Rydberg blockade on an 18-site patch of the honeycomb lattice, at detuning Δ = 2

18 atoms sit on a triangular grid of spacing 1 (dots are empty):
   .   1   2   .   .   .
 3   4   .   5   .   .
   .   6   7   .   8   9
10  11   .  12  13   .
   .   .  14   .  15  16
 .   .   .  17  18   .
A radius of 2.3 blockades 63 pairs. No such pair may be doubly excited. In units of half the Rabi frequency, H = −Σ σˣᵢ − Δk on the allowed configurations, where k counts excited atoms and Δ = 2. Bound the lowest energy E₀.

Bounds, including those on Hψ/ψ, ⟨k⟩ and the cliques' levels, are rounded outwards (lower ones down, upper ones up). Widths come from the printed bounds.

Keeping the blockade only inside the cliques {1,2,4,5,6,7}, {3,10,11}, {8,9,16}, {12,13,14,15,17,18} enlarges the space, which can only lower the energy. Each clique is then a superatom whose drive grows as √size, with lowest level −(2 + √(4 + 4×6))/2 > −3.646 and −(2 + √(4 + 4×3))/2 = −3, so E₀ ≥ −2×3.646 − 2×3 = −13.292.

Off-diagonal elements are ≤ 0, so E₀ ≥ min Hψ/ψ for any ψ > 0 (Barta). The N(k) configurations with k excitations leave at most F(k) atoms free to be excited. Take ψ = 0.74ᵏ. Then Hψ/ψ (last column) is lowest for an excited set that leaves the most free:
k | N | such a set | its free atoms | F | −k/0.74 − 2k − 0.74F ≥
0 | 1 | {} | {1…18} | 18 | −13.32
1 | 18 | {9} | {1…7,10,11,12,14,17,18} | 13 | −12.98
2 | 90 | {1,10} | {8,9,12…18} | 9 | −13.37
3 | 136 | {1,9,10} | {12,14,17,18} | 4 | −13.02
4 | 59 | {1,8,10,14} | {} | 0 | −13.41
So this ψ gives E₀ ≥ −13.41. From above, ψ = 1ᵏ weights the rows by N×1ᵏ ≈ 1, 18, 90, 136, 59. The unrounded weights give ⟨k⟩ ≥ 2.769, so E₀ ≤ −(2 + 2/1)⟨k⟩ ≤ −11.07.

Now let ψ be any function of k. Barta gives E₀ ≥ −13.2 if every ratio r(k) = ψ(k+1)/ψ(k) has F(k)r(k) ≤ 13.2 − 2k − k/r(k−1). Rounding each down:
  r(0) = 13.2/18 → 0.7333
  r(1) = (13.2 − 2 − 1/0.7333)/13 → 0.7566
  r(2) = (13.2 − 4 − 2/0.7566)/9 → 0.7285
  r(3) = (13.2 − 6 − 3/0.7285)/4 → 0.7704
and finally 13.2 − 8 − 4/0.7704 ≈ 0.0079 ≥ 0. This is a tridiagonal eigenproblem with squared off-diagonals (k+1)F(k) = 18, 26, 27, 16. Rayleigh's upper bound replaces F(k) by its mean (k+1)N(k+1)/N(k), giving 18, 2²×90/18 ≈ 20.0, 3²×136/90 ≈ 13.6, 4²×59/136 ≈ 6.94.

Or each excited atom brings its own factor:
atoms | neighbours | factor | true occupation ≈
9, 10 | 9: {8,13,15,16} | 0.92 | 0.43
2, 17 | 2: {1,4,5,6,7} | 0.81 | 0.37
3, 16 | 3: {1,4,6,10,11} | 0.92 | 0.19
1, 18 | 1: {2…7} | 0.81 | 0.16
8, 11 | 8: {5,7,9,12,13,15,16} | 0.89 | 0.11
4, 15 | 4: {1,2,3,5,6,7,10,11} | 0.23 | 0.01
5, 14 | 5: {1,2,4,6,7,8,12,13} | 0.78 | 0.13
6, 13 | 6: {1…5,7,10,11,12,14} | 0.23 | 0.004
7, 12 | 7: {1,2,4,5,6,8,11,12,13,14} | 0.76 | 0.05
Of the 304 configurations, none is worse than the first of these three:
  {4,8,14} excited, none free: −6 − 1/0.23 − 1/0.89 − 1/0.78 ≥ −12.754
  {4,9,12} excited, none free: −6 − 1/0.23 − 1/0.92 − 1/0.76 ≥ −12.751
  {3,7,15} excited, none free: −6 − 1/0.92 − 1/0.76 − 1/0.23 ≥ −12.751
So E₀ ≥ −12.754, against −13.41 with one factor.

Barta's and Rayleigh's bounds, each optimized separately, with parameters counted after symmetry and widths relative to the 3.7945 that driving provably gains below −8:
  ψ(k), from the two tridiagonal eigenvalues (4 parameters): [−13.1979, −11.1798], 53%
  a factor per excited atom (9 parameters): [−12.7185, −11.7366], 26%
  × a function of k (12 parameters): [−12.4644, −11.7451], 19%
  × a factor per free atom (19 parameters, 0.1 s): [−11.9445, −11.7911], 4.0%
  × pair factors at distance 2 in the blockade graph (44 parameters): [−11.8828, −11.7931], 2.4%
  eigenvector (all 304 configurations): [−11.7946, −11.7945]

Elsewhere ψ(k) gives [−3.63, −3.32] at Δ = −4, [−8.37, −6.92] at Δ = 0 and [−80.80, −80.34] at Δ = 20. For large Δ the ends approach −4Δ − 16/Δ and −4Δ − 6.94/Δ.